Testing the harmonic approximation for a well between two plateaus

(a) A particle on the line has H = −d²/dx² + V with V = −(1/2) tanh⁴x + 4 tanh³x + 36 tanh²x (ħ²/2m = 1). E₀ is its lowest energy. Let C be the estimate of E₀ from the harmonic approximation at the minimum of V. Prove or refute the claim E₀ ≥ C.
(b) As in (a), with V = −2 tanh⁴x + 4 tanh³x + 36 tanh²x.
(c) As in (a), with V = −9 tanh⁴x + 4 tanh³x + 36 tanh²x.

Bounds are rounded outwards (lower ones down, upper ones up). Gaps and percentages come from the rounded numbers as printed.

(a) Put t = tanh x ∈ (−1, 1), so that t′ = 1 − t² and V = −t⁴/2 + 4t³ + 36t², which tends to 63/2 on the left and 79/2 on the right.

V has its least value 0 at t = 0, where its second derivative in x is 72. So C = 6.

Take ψ = φ = sech⁶x, so that ψ′/φ = −6t. Averaging over the normalized φ², (n + 12)⟨tⁿ⁺¹⟩ = n⟨tⁿ⁻¹⟩, so ⟨t²⟩ = 1/13, ⟨t³⟩ = 0 and ⟨t⁴⟩ = 1/65. Then
  kinetic = ⟨36t²⟩ = 36/13
  potential = ⟨−t⁴/2 + 4t³ + 36t²⟩ = −1/130 + 36/13 = 359/130
and E₀ ≤ 36/13 + 359/130 = 719/130 < 5.531. That is less than C, so the claim is false.

A valid lower bound. For real W(x), integrating ‖ψ′ + Wψ‖² by parts gives H = A†A + U, with A = d/dx + W and U = V + W′ − W². As A†A ≥ 0, E₀ ≥ inf U, and a number lies under U if the difference can be written with no negative term. With W = bt³ + at, U = −b²t⁶ − (2ab + 3b + 1/2)t⁴ + 4t³ + (−a² − a + 3b + 36)t² + a, and inf U is largest near a = 5.35 and b = −0.351. For W = 16t/3 − t³/3,
  W′ = t⁴ − 19t²/3 + 16/3 and W² = t⁶/9 − 32t⁴/9 + 256t²/9
  U = −t⁶/9 + 73t⁴/18 + 4t³ + 11t²/9 + 16/3
  U − 16/3 = −t⁶/9 + 73t⁴/18 + 4t³ + 11t²/9 = t²(t + 1/2)²[(t + 1)(2/9 − t/9) + 15/4] + 11t²/48 ≥ 0
so E₀ ≥ 16/3 > 5.333.

So 5.333 ≤ E₀ ≤ 5.531, a gap of 3.6% of the zero-point energy. Numerically (uncertified) E₀ ≈ 5.5042. On the same scale the lower bound misses it by 3.1%, and the upper by 0.49%. C = 6 lies above the numerical E₀ by 9.0% of that scale.

(b) Put t = tanh x ∈ (−1, 1), so that t′ = 1 − t² and V = −2t⁴ + 4t³ + 36t², which tends to 30 on the left and 38 on the right.

V has its least value 0 at t = 0, where its second derivative in x is 72. So C = 6.

Take ψ = φ = sech⁵x, so that ψ′/φ = −5t. Averaging over the normalized φ², (n + 10)⟨tⁿ⁺¹⟩ = n⟨tⁿ⁻¹⟩, so ⟨t²⟩ = 1/11, ⟨t³⟩ = 0 and ⟨t⁴⟩ = 3/143. Then
  kinetic = ⟨25t²⟩ = 25/11
  potential = ⟨−2t⁴ + 4t³ + 36t²⟩ = −6/143 + 36/11 = 42/13
and E₀ ≤ 25/11 + 42/13 = 787/143 < 5.504. That is less than C, so the claim is false.

A valid lower bound. With W = bt³ + at, U = −b²t⁶ − (2ab + 3b + 2)t⁴ + 4t³ + (−a² − a + 3b + 36)t² + a, and inf U is largest near a = 5.32 and b = −0.464. For W = 16t/3 − t³/2,
  W′ = 3t⁴/2 − 41t²/6 + 16/3 and W² = t⁶/4 − 16t⁴/3 + 256t²/9
  U = −t⁶/4 + 29t⁴/6 + 4t³ + 13t²/18 + 16/3
  U − 677/128 = −t⁶/4 + 29t⁴/6 + 4t³ + 13t²/18 + 17/384 = (t + 1/2)²[(17/24)(t − 1/2)² + t²(t + 1)(1/2 − t/4) + 55t²/16] + 53t²/576 ≥ 0
so E₀ ≥ 677/128 > 5.289.

So 5.289 ≤ E₀ ≤ 5.504, a gap of 3.9% of the zero-point energy. Numerically (uncertified) E₀ ≈ 5.4769. On the same scale the lower bound misses it by 3.4%, and the upper by 0.49%. C = 6 lies above the numerical E₀ by 9.6% of that scale.

(c) Put t = tanh x ∈ (−1, 1), so that t′ = 1 − t² and V = −9t⁴ + 4t³ + 36t², which tends to 23 on the left and 31 on the right.

V has its least value 0 at t = 0, where its second derivative in x is 72. So C = 6.

Take ψ = φ = sech⁵x, so that ψ′/φ = −5t. Averaging over the normalized φ², (n + 10)⟨tⁿ⁺¹⟩ = n⟨tⁿ⁻¹⟩, so ⟨t²⟩ = 1/11, ⟨t³⟩ = 0 and ⟨t⁴⟩ = 3/143. Then
  kinetic = ⟨25t²⟩ = 25/11
  potential = ⟨−9t⁴ + 4t³ + 36t²⟩ = −27/143 + 36/11 = 441/143
and E₀ ≤ 25/11 + 441/143 = 766/143 < 5.357. That is less than C, so the claim is false.

A valid lower bound. With W = bt³ + at, U = −b²t⁶ − (2ab + 3b + 9)t⁴ + 4t³ + (−a² − a + 3b + 36)t² + a, and inf U is largest near a = 5.18 and b = −1.02. For W = 31t/6 − t³,
  W′ = 3t⁴ − 49t²/6 + 31/6 and W² = t⁶ − 31t⁴/3 + 961t²/36
  U = −t⁶ + 13t⁴/3 + 4t³ + 41t²/36 + 31/6
  U − 31/6 = −t⁶ + 13t⁴/3 + 4t³ + 41t²/36 = t²(t + 1/2)²[(t + 1)(2 − t) + 19/12] + t²(t/6 + 35/144) ≥ 0
so E₀ ≥ 31/6 > 5.166.

So 5.166 ≤ E₀ ≤ 5.357, a gap of 3.6% of the zero-point energy. Numerically (uncertified) E₀ ≈ 5.3422. On the same scale the lower bound misses it by 3.3%, and the upper by 0.28%. C = 6 lies above the numerical E₀ by 12% of that scale.